Completing the square for He₄H₂⁹⁺ as a piece of the face-centred cubic lattice

Nuclei 1–6, of charges 2, 1, 2, 2, 2, 1, are fixed at (0,0,1), (0,1,0), (0,2,1), (1,0,2), (1,2,2) and (2,1,2), in units of 0.8/√2. An electron in ℝ³, at distances r₁, …, r₆ from them, has H = −½Δ − 2/r₁ − 1/r₂ − 2/r₃ − 2/r₄ − 2/r₅ − 1/r₆ in atomic units. We bound its ground energy E from below by an inequality that holds point by point.

Bounds are rounded outwards (lower ones down, upper ones up). Gaps, and the percentages of them closed, come from the printed numbers.

For any real vector field F, ‖∇ψ + Fψ‖² ≥ 0 shows that E is at least the infimum of W = V + ½div F − ½|F|², V being H's potential. With unit vectors uᵢ pointing away from the nuclei, div uᵢ = 2/rᵢ. So F = 2u₁ + u₂ + 2u₃ + 2u₄ + 2u₅ + u₆ cancels V exactly, but reaches |F| = 10 far away and proves only E ≥ −50.

The point group C₂v makes the sites within {1,3,4,5} and {2,6} equivalent. The distances are
site | to 1 | to 2 | to 3 | to 4 | to 5 | to 6
1 | 0 | 0.8 | 1.13 | 0.8 | 1.39 | 1.39
2 | 0.8 | 0 | 0.8 | 1.39 | 1.39 | 1.6

Keep those cusps but let F = Σ fᵢuᵢ weaken with tᵢ = rᵢ/(rᵢ + 1). Then V + ½div F = Σ [(fᵢ − Zᵢ)/rᵢ + ½uᵢ·∇fᵢ], Zᵢ being the charges. Tuning the coefficients, and then searching among round ones nearby, gives
f₁ = 2 − 4.5t₁ − 5t₁² + 3t₁t₂ + 1.5t₁t₃ + 3t₁t₄ + 0.5t₁t₅ + t₁t₆,
f₂ = 1 − 0.5t₂ − 3t₂² + t₂(t₁+t₃) + t₂(t₄+t₅) − 2.5t₂t₆,
and the others by symmetry. Far away every t is 1, so Σ fᵢ = 4×1.5 + 2×(−1) = 4 and W = −8. At some nearer points, in floating point, with W from the two rounded columns before it:
point | all tᵢ | all fᵢ | V + ½div F | ½F² | W
centroid | 0.41 0.46 0.41 0.41 0.41 0.46 | 0.90 0.38 0.90 0.90 0.90 0.38 | −11.316 | 0.096 | −11.412
midway 1–2 | 0.29 0.29 0.47 0.51 0.57 0.59 | 1.44 0.72 0.58 0.42 0.31 0.32 | −9.475 | 1.221 | −10.696
midway 1–4 | 0.29 0.51 0.55 0.29 0.55 0.51 | 1.45 0.14 0.38 1.45 0.38 0.14 | −10.189 | 0.391 | −10.580
midway 1–3 | 0.36 0.36 0.36 0.49 0.49 0.56 | 1.14 0.54 1.14 0.55 0.55 0.24 | −10.696 | 0.378 | −11.074
midway 1–5 | 0.41 0.47 0.41 0.41 0.41 0.47 | 0.93 0.31 0.93 0.93 0.93 0.31 | −11.331 | 0.039 | −11.370
At a nucleus W stays finite, but can depend on the direction of approach: −10.83 ± 0.49 at 1 and −10.19 ± 1.24 at 2. The lowest value that a search finds is −11.571, at the distances 0.57, 0.88, 1.1, 0.58, 1.1, 0.88 from the nuclei. Points prove nothing between them, so interval arithmetic covers space, up to symmetry, with about 50000 boxes, and proves W ≥ −11.58 in all of them and beyond. Hence E ≥ −11.58.

W is concave in the coefficients, so tuning them is a convex problem. The proved floors below come from unrounded coefficients, tuned with a penalty on their size and a margin far away to spare boxes; the last column is the optimum without those, on sample points and uncertified. If ten million boxes give no proof, the penalty is raised, and the table counts only the last try. Gaps are measured from the top of −10.942 ≤ E ≤ −10.930, which 13 Sturmian shells give in 3.9 s.
terms in fᵢ | coefficients | E ≥ | gap/(−E) | boxes | time | optimum
tᵢ | 2 | −16.6 | 52% | 2000 | 1.1 s | −16.4
up to tᵢ² | 4 | −15.9 | 45% | 3000 | 0.5 s | −15.7
up to tᵢ⁴ | 8 | −12.4 | 13% | 30000 | 1.1 s | −12.3
up to tᵢ², tᵢtⱼ | 12 | −11.42 | 4.5% | 200000 | 3.3 s | −11.39
up to tᵢ³, tᵢtⱼ | 14 | −11.14 | 1.9% | 900000 | 10 s | −11.13
up to tᵢ⁴, tᵢtⱼ, tᵢ²tⱼ, tᵢtⱼ² | 32 | −11.016 | 0.79% | 5000000 | 39 s | −10.998

From the optimum −15.7, two more powers of tᵢ close 71% of the gap, and the products tᵢtⱼ instead close 90%. In the second row, 74% of the optimum's Lagrange multipliers sit within 0.05 of {1,3,4,5}, where W swings over −13.23 ± 2.44 with the direction. With the products that swing is ± 0.93. Leaving out one product and its symmetric partners lowers the optimum −11.39 to −11.49 for t₁t₄ (0.8 apart), but widens the fourth row's optimal gap by under a fifth for t₁t₂ (0.8 apart), t₁t₃ (1.13 apart), t₁t₅ (1.39 apart), t₁t₆ (1.39 apart) or t₂t₆ (1.6 apart).